Order of two Bloch levels at Γ in a hexagonal lattice with plane group p6mm

A particle in the infinite continuum has H = −∇² + V, with

V = −0.3 C₁ + 0.3 C₂ − 0.1 C₃
C₁ = cos x + cos y + cos(x − y)
C₂ = cos(2x − y) + cos(x − 2y) + cos(x + y)
C₃ = cos(4x − 3y) + cos(4x − y) + cos(3x − 4y) + cos(3x + y) + cos(x − 4y) + cos(x + 3y)

The coordinates are the phases bᵢ·r of the cell's reciprocal basis, so ∇² = ∂x² + ∂x∂y + ∂y², with energies in units of ħ²b₁²/2m. Reciprocal vectors G = (h, j) have integer entries, and |G|² = h² + hj + j².

At Bloch vector k = (0, 0), sector A is even under (x, y) → (x − y, −y), and odd under (−x + y, y). Sector B is even under (−y, −x), and odd under (−x, −x + y). Bound their lowest levels, E_A and E_B, and Δ = E_B − E_A.

Bounds are rounded outwards (lower ones down, upper ones up). Percentages, and bounds on Δ for this V, come from the printed numbers.

Term by term V ≥ −(0.3×3 + 0.3×3 + 0.1×6) = −2.4, and subdividing the cell proves V ≥ v = −0.818.

Sector A has symmetrized waves of kinetic energy 1, 3, 3, …, of which 18 are needed.

function | kinetic energy t | mean square
f₁ = sin x + sin(x − y) | 1 | 1
f₂ = sin(2x − y) | 3 | 1/2
f₃ = sin(x − 2y) + sin(x + y) | 3 | 1
f₄ = sin 2x + sin(2x − 2y) | 4 | 1
f₅ = sin(3x − 2y) + sin(3x − y) | 7 | 1
f₆ = sin(2x − 3y) + sin(2x + y) | 7 | 1
f₇ = sin(x − 3y) + sin(x + 2y) | 7 | 1
f₈ = sin 3x + sin(3x − 3y) | 9 | 1
f₉ = sin(4x − 2y) | 12 | 1/2
f₁₀ = sin(x − 4y) + sin(x + 3y) | 13 | 1
f₁₁ = sin 4x + sin(4x − 4y) | 16 | 1
f₁₂ = sin(5x − 3y) + sin(5x − 2y) | 19 | 1
f₁₃ = sin(3x − 5y) + sin(3x + 2y) | 19 | 1
f₁₄ = sin(2x − 5y) + sin(2x + 3y) | 19 | 1
f₁₅ = sin(5x − 4y) + sin(5x − y) | 21 | 1
f₁₆ = sin(4x − 5y) + sin(4x + y) | 21 | 1
f₁₇ = sin 5x + sin(5x − 5y) | 25 | 1
f₁₈ = sin(6x − 4y) + sin(6x − 2y) | 28 | 1

C₁f₁ = (1/2) f₁ + f₂ + (1/2) f₃ + (1/2) f₄
C₂f₁ = −(1/2) f₁ + (1/2) f₄ + (1/2) f₅ + (1/2) f₆
C₃f₁ = −(1/2) f₅ − (1/2) f₆ − (1/2) f₈ + (1/2) f₁₁ + (1/2) f₁₂ + (1/2) f₁₄ + (1/2) f₁₅ + (1/2) f₁₆
Vf₁ = −0.3 f₁ − 0.3 f₂ − 0.15 f₃ + 0.2 f₅ + 0.2 f₆ + 0.05 f₈ − 0.05 f₁₁ − 0.05 f₁₂ − 0.05 f₁₄ − 0.05 f₁₅ − 0.05 f₁₆
C₁f₂ = (1/2) f₁ + (1/2) f₄ + (1/2) f₅
C₂f₂ = (1/2) f₃ + (1/2) f₈ + (1/2) f₉
C₃f₂ = −(1/2) f₄ − (1/2) f₇ + (1/2) f₁₀ + (1/2) f₁₃ + (1/2) f₁₇ + (1/2) f₁₈
Vf₂ = −0.15 f₁ + 0.15 f₃ − 0.1 f₄ − 0.15 f₅ + 0.05 f₇ + 0.15 f₈ + 0.15 f₉ − 0.05 f₁₀ − 0.05 f₁₃ − 0.05 f₁₇ − 0.05 f₁₈

So f₁ has energy θ = 1 − 0.3 = 0.7, and squared couplings (after normalization) w₂ = 0.3²/2 = 0.045, w₃ = 0.15² = 0.0225, w₅ = 0.2² = 0.04, w₆ = 0.2² = 0.04, w₈ = 0.05² = 0.0025, w₁₁ = 0.05² = 0.0025, w₁₂ = 0.05² = 0.0025, w₁₄ = 0.05² = 0.0025, w₁₅ = 0.05² = 0.0025 and w₁₆ = 0.05² = 0.0025. Orthogonal to f₁ and f₂, H ≥ t + v ≥ 3 − 0.818 = 2.182. So E = 0.6547 is a lower bound if the Schur complement of H − E on f₁ and f₂ is nonnegative. Each other function lowers that by at most the product of its couplings over t + v − E, which leaves [[a, b], [b, c]], with
a = 0.0453 − 0.0225/1.5273 − 0.08/5.5273 − 0.0025/7.5273 − 0.0025/14.5273 − 0.005/17.5273 − 0.005/19.5273 ≥ 0.01504
c = 1.17265 − 0.0225/1.5273 − 0.01/2.5273 − 0.025/5.5273 − 0.0225/7.5273 − 0.01125/10.5273 − 0.0025/11.5273 − 0.0025/17.5273 − 0.0025/23.5273 − 0.0025/26.5273 ≥ 1.14482
|b| = |−0.15 + 0.0225/1.5273 + 0.03/5.5273 − 0.0075/7.5273| ≤ 0.13084
As a > 0 and ac ≥ b², E_A ≥ 0.6547. From above, f₁ + u f₂ has energy (0.7 − 0.3 u + 1.5 u²)/(1 + 0.5 u²), and u = 0.13 gives E_A ≤ 0.6806.

Sector B starts at t = 1, 4, 7, …, of which nine are needed.

function | t | mean square
g₁ = sin x − sin y − sin(x − y) | 1 | 3/2
g₂ = sin 2x − sin 2y − sin(2x − 2y) | 4 | 3/2
g₃ = sin(3x − 2y) − sin(3x − y) + sin(2x − 3y) − sin(2x + y) − sin(x − 3y) + sin(x + 2y) | 7 | 3
g₄ = sin 3x − sin 3y − sin(3x − 3y) | 9 | 3/2
g₅ = sin(4x − 3y) − sin(4x − y) + sin(3x − 4y) − sin(3x + y) − sin(x − 4y) + sin(x + 3y) | 13 | 3
g₆ = sin 4x − sin 4y − sin(4x − 4y) | 16 | 3/2
g₇ = sin(5x − 3y) − sin(5x − 2y) + sin(3x − 5y) − sin(3x + 2y) − sin(2x − 5y) + sin(2x + 3y) | 19 | 3
g₈ = sin(5x − 4y) − sin(5x − y) + sin(4x − 5y) − sin(4x + y) − sin(x − 5y) + sin(x + 4y) | 21 | 3
g₉ = sin(6x − 5y) − sin(6x − y) + sin(5x − 6y) − sin(5x + y) − sin(x − 6y) + sin(x + 5y) | 31 | 3

C₁g₁ = −g₁ + (1/2) g₂
C₂g₁ = g₁ − g₂ − (1/2) g₃
C₃g₁ = (1/2) g₃ + g₄ − g₆ + (1/2) g₇ − (1/2) g₈
Vg₁ = 0.6 g₁ − 0.45 g₂ − 0.2 g₃ − 0.1 g₄ + 0.1 g₆ − 0.05 g₇ + 0.05 g₈
C₁g₂ = (1/2) g₁ − (1/2) g₃ + (1/2) g₄
C₂g₂ = −g₁ + (1/2) g₃ − (1/2) g₅
C₃g₂ = −(1/2) g₃ + (1/2) g₅ + (1/2) g₈ − (1/2) g₉
Vg₂ = −0.45 g₁ + 0.35 g₃ − 0.15 g₄ − 0.2 g₅ − 0.05 g₈ + 0.05 g₉

Here θ = 1 + 0.6 = 1.6, and w₂ = 0.45² = 0.2025, w₃ = 0.2²×2 = 0.08, w₄ = 0.1² = 0.01, w₆ = 0.1² = 0.01, w₇ = 0.05²×2 = 0.005 and w₈ = 0.05²×2 = 0.005. Keeping g₁ and g₂, with E = 1.506 below 7 − 0.818:
a = 0.094 − 0.08/4.676 − 0.01/6.676 − 0.01/13.676 − 0.005/16.676 − 0.005/18.676 ≥ 0.074
c = 2.494 − 0.245/4.676 − 0.0225/6.676 − 0.08/10.676 − 0.005/18.676 − 0.005/28.676 ≥ 2.4302
|b| = |−0.45 + 0.14/4.676 − 0.015/6.676 + 0.005/18.676| ≤ 0.4221
As a > 0 and ac ≥ b², E_B ≥ 1.506. From above, g₁ + u g₂ has energy (1.6 − 0.9 u + 4 u²)/(1 + u²), and u = 0.18 gives E_B ≤ 1.519.

So far 0.8254 ≤ Δ ≤ 0.8643, which already puts A lower. Now let P project on a sector's n functions of least kinetic energy, listed above or not. Ritz's upper bound ignores the rest. Schur's lower bound keeps the couplings to them, but lowers V to −0.818 among them. Aronszajn's lowers W = V + 0.818 ≥ 0 to WP(PWP)⁻¹PW, and also bounds the second level, which Temple's inequality needs.

sector | n | Ritz (upper) | Schur | Aronszajn | Temple | (upper − best lower)/splitting | time
A | 1 | 0.700 | 0.640 | 0.646 | 0.590 | 6.4% | 2 ms
A | 3 | 0.673 | 0.658 | 0.659 | 0.628 | 1.6% | 2 ms
A | 7 | 0.6620 | 0.6601 | 0.6601 | 0.6512 | 0.22% | 3 ms
A | 17 | 0.66053 | 0.66024 | 0.66024 | 0.65778 | 0.034% | 4 ms
A | 39 | 0.66025426 | 0.66025424 | 0.66025424 | 0.66025392 | 2.4×10⁻⁶% | 6 ms
B | 1 | 1.60 | 1.46 | 1.47 | 1.42 | 15% | 2 ms
B | 3 | 1.5121 | 1.5085 | 1.5086 | 1.4983 | 0.41% | 3 ms
B | 7 | 1.50907 | 1.50890 | 1.50890 | 1.50778 | 0.020% | 3 ms
B | 17 | 1.50890863 | 1.50890861 | 1.50890861 | 1.50890841 | 2.4×10⁻⁶% | 3 ms

Hence 0.84865435 ≤ Δ ≤ 0.84865439, and A is lower. Among all the levels at this k (uncertified), E_A is shared by bands 2 and 3 and E_B is band 7.

First-order perturbation theory gives Δ = 0.9. Second order gives 0.7 − 0.0675/2 − 0.08/6 − 0.0025/8 − 0.0025/15 − 0.005/18 − 0.005/20 ≈ 0.6519 for A, which is provably too low, by about 0.98% of |Δ|. For B it gives 1.6 − 0.2025/3 − 0.08/6 − 0.01/8 − 0.01/15 − 0.005/18 − 0.005/20 ≈ 1.5167, which is provably too high, by about 0.92% of |Δ|.

By Hellmann–Feynman, ⟨C⟩ is a level's slope in that term's amplitude. The means in the converged states are uncertified, and the last column is proved.

term | mean in f₁ | in state A | in g₁ | in state B | Δ without the term
C₁ | 1/2 | 0.67 | −1 | −0.81 | [0.424, 0.425]
C₂ | −1/2 | −0.54 | 1 | 0.59 | [0.479, 0.480]
C₃ | 0 | 0.08 | 0 | 0.09 | [0.848, 0.849]